Testing the largest local energy for a quartic-plus-sextic potential on the half-line

(a) A particle on the half-line x > 0, with ψ(0) = 0, has H = −d²/dx² + V with V = x⁶/4 − 2x⁴ (ħ²/2m = 1). E₀ is its lowest energy. Writing ψ = xf(x) makes f a radial function in 3 dimensions, with ∇²f = f″ + 2f′/x and weight x². Let φ > 0 stand for f and have −φ′/φ = W, where W = x³ − 4x. Prove or refute the claim E₀ ≤ sup Hφ/φ.
(b) As in (a), with V = x⁶ − 2x⁴ and W = 3x³/2 − x.
(c) As in (a), with V = 4x⁶ − 2x⁴ and W = 4x³ − x.

Bounds are rounded outwards (lower ones down, upper ones up). Gaps and percentages come from the rounded numbers as printed.

(a) The local energy is U = Hφ/φ = V + div W − W², where div W = W′ + 2W/x. Here
  div W = 5x² − 12 and W² = x⁶ − 8x⁴ + 16x²
  U = −3x⁶/4 + 6x⁴ − 11x² − 12
  −63/8 − U = 3x⁶/4 − 6x⁴ + 11x² + 33/8 = (3/4)x²(x² − 25/6)² + (1/4)(x² − 97/24)² + 95/2304 ≥ 0
so sup U ≤ −63/8 < −7.87. As φ = e^(2x² − x⁴/4) decays, its energy is an average of U, and the claim is true.

The other half of Barta's inequality, E₀ ≥ inf U, holds for any other W too, and needs no decay. With W = bx³ + ax, U = (1/4 − b²)x⁶ − (2ab + 2)x⁴ + (5b − a²)x² + 3a, and inf U is largest near a = −2.25 and b = 0.500. For W = x³/2 − 9x/4,
  div W = 5x²/2 − 27/4 and W² = x⁶/4 − 9x⁴/4 + 81x²/16
  U = x⁴/4 − 41x²/16 − 27/4
  U + 40/3 = x⁴/4 − 41x²/16 + 79/12 = (1/4)(x² − 41/8)² + 13/768 ≥ 0
so E₀ ≥ −40/3 > −13.34.

Upper bound. Take f = χ = x¹³ e^(−3x²/2), so that f′/χ = 13/x − 3x. Averaging over the normalized χ², ⟨xⁿ⁺²⟩/⟨xⁿ⟩ = (n + 29)/6, so ⟨1/x²⟩ = 2/9, ⟨x²⟩ = 29/6, ⟨x⁴⟩ = 899/36 and ⟨x⁶⟩ = 9889/72. Then
  kinetic = ⟨9x² − 78 + 169/x²⟩ = 87/2 − 78 + 338/9 = 55/18
  potential = ⟨x⁶/4 − 2x⁴⟩ = 9889/288 − 899/18 = −4495/288
and E₀ ≤ 55/18 − 4495/288 = −1205/96 < −12.55.

So −13.34 ≤ E₀ ≤ −12.55, a gap of 13% of the zero-point energy (6.12). Numerically (uncertified) E₀ ≈ −12.842. On the same scale the lower bound misses it by 8.1%, and the upper bounds −7.87 and −12.55 by 81% and 4.8%.

(b) Here
  div W = 15x²/2 − 3 and W² = 9x⁶/4 − 3x⁴ + x²
  U = −5x⁶/4 + x⁴ + 13x²/2 − 3
  39/8 − U = 5x⁶/4 − x⁴ − 13x²/2 + 63/8 = (5/4)x²(x² − 8/5)² + 3(x² − 97/60)² + 41/1200 ≥ 0
so sup U ≤ 39/8 < 4.88. As φ = e^(x²/2 − 3x⁴/8) decays, its energy is an average of U, and the claim is true.

With W = bx³ + a, U = (1 − b²)x⁶ − 2x⁴ − 2abx³ + 5bx² − a² + 2a/x, and inf U is largest near a = 0.353 and b = 0.716. For W = 11x³/15 + 1/3,
  div W = 11x²/3 + 2/(3x) and W² = 121x⁶/225 + 22x³/45 + 1/9
  U = 104x⁶/225 − 2x⁴ − 22x³/45 + 11x²/3 − 1/9 + 2/(3x)
  x(U − 48/25) = 104x⁷/225 − 2x⁵ − 22x⁴/45 + 11x³/3 − 457x/225 + 2/3 = (x − 1/2)²[(x − 17/12)²(104x³/225 + 1196x²/675 + 3293x/1350 + 6667/6075) + 21113x/583200 + 51743/874800] + (1/8)(x − 9/10)² ≥ 0
so E₀ ≥ 48/25 = 1.92.

Upper bound. Take f = (1 + x²)χ with χ = e^(−5x²/4), so that f′/χ = −5x³/2 − x/2. Averaging over the normalized χ², ⟨xⁿ⁺²⟩/⟨xⁿ⟩ = (n + 3)/5, so ⟨x²⟩ = 3/5, ⟨x⁴⟩ = 3/5, ⟨x⁶⟩ = 21/25 and ⟨x¹⁰⟩ = 2079/625. Then
  norm = ⟨x⁴ + 2x² + 1⟩ = 3/5 + 6/5 + 1 = 14/5
  kinetic = ⟨25x⁶/4 + 5x⁴/2 + x²/4⟩ = 21/4 + 3/2 + 3/20 = 69/10
  potential = ⟨x¹⁰ − 3x⁶ − 2x⁴⟩ = 2079/625 − 63/25 − 6/5 = −246/625
and E₀ ≤ (69/10 − 246/625)/(14/5) = 8133/3500 < 2.33.

So 1.92 ≤ E₀ ≤ 2.33, a gap of 12% of the zero-point energy (3.36). Numerically (uncertified) E₀ ≈ 2.173. On the same scale the lower bound misses it by 7.5%, and the upper bounds 4.88 and 2.33 by 81% and 4.7%.

(c) Here
  div W = 20x² − 3 and W² = 16x⁶ − 8x⁴ + x²
  U = −12x⁶ + 6x⁴ + 19x² − 3
  511/50 − U = 12x⁶ − 6x⁴ − 19x² + 661/50 = (x² − 9/10)²(12x² + 14/5) + (64/5)(x² − 37/40)² ≥ 0
so sup U ≤ 511/50 = 10.22. As φ = e^(x²/2 − x⁴) decays, its energy is an average of U, and the claim is true.

With W = kx³ + bx² + ax, U = (4 − k²)x⁶ − 2bkx⁵ − (2ak + b² + 2)x⁴ − 2abx³ + (5k − a²)x² + 4bx + 3a, and inf U is largest near a = 2.12, b = −1.30 and k = 2.00. For W = 2x³ − 27x²/20 + 43x/20,
  div W = 10x² − 27x/5 + 129/20 and W² = 4x⁶ − 27x⁵/5 + 4169x⁴/400 − 1161x³/200 + 1849x²/400
  U = 27x⁵/5 − 4969x⁴/400 + 1161x³/200 + 2151x²/400 − 27x/5 + 129/20
  U − 1871/360 = (x − 1)²[(x − 1/2)²(27x/5 + 1111/400) + (x − 113/160)² + 953/588800] + (72/575)(x − 49/72)² ≥ 0
so E₀ ≥ 1871/360 > 5.197.

Upper bound. Take f = (1 + 2x²)χ with χ = e^(−9x²/4), so that f′/χ = −9x³ − x/2. Averaging over the normalized χ², ⟨xⁿ⁺²⟩/⟨xⁿ⟩ = (n + 3)/9, so ⟨x²⟩ = 1/3, ⟨x⁴⟩ = 5/27, ⟨x⁶⟩ = 35/243, ⟨x⁸⟩ = 35/243 and ⟨x¹⁰⟩ = 385/2187. Then
  norm = ⟨4x⁴ + 4x² + 1⟩ = 20/27 + 4/3 + 1 = 83/27
  kinetic = ⟨81x⁶ + 9x⁴ + x²/4⟩ = 35/3 + 5/3 + 1/12 = 161/12
  potential = ⟨16x¹⁰ + 8x⁸ − 4x⁶ − 2x⁴⟩ = 6160/2187 + 280/243 − 140/243 − 10/27 = 6610/2187
and E₀ ≤ (161/12 + 6610/2187)/(83/27) < 5.348.

So 5.197 ≤ E₀ ≤ 5.348, a gap of 2.8% of the zero-point energy (5.35). Numerically (uncertified) E₀ ≈ 5.2789. On the same scale the lower bound misses it by 1.5%, and the upper bounds 10.220 and 5.348 by 92% and 1.3%.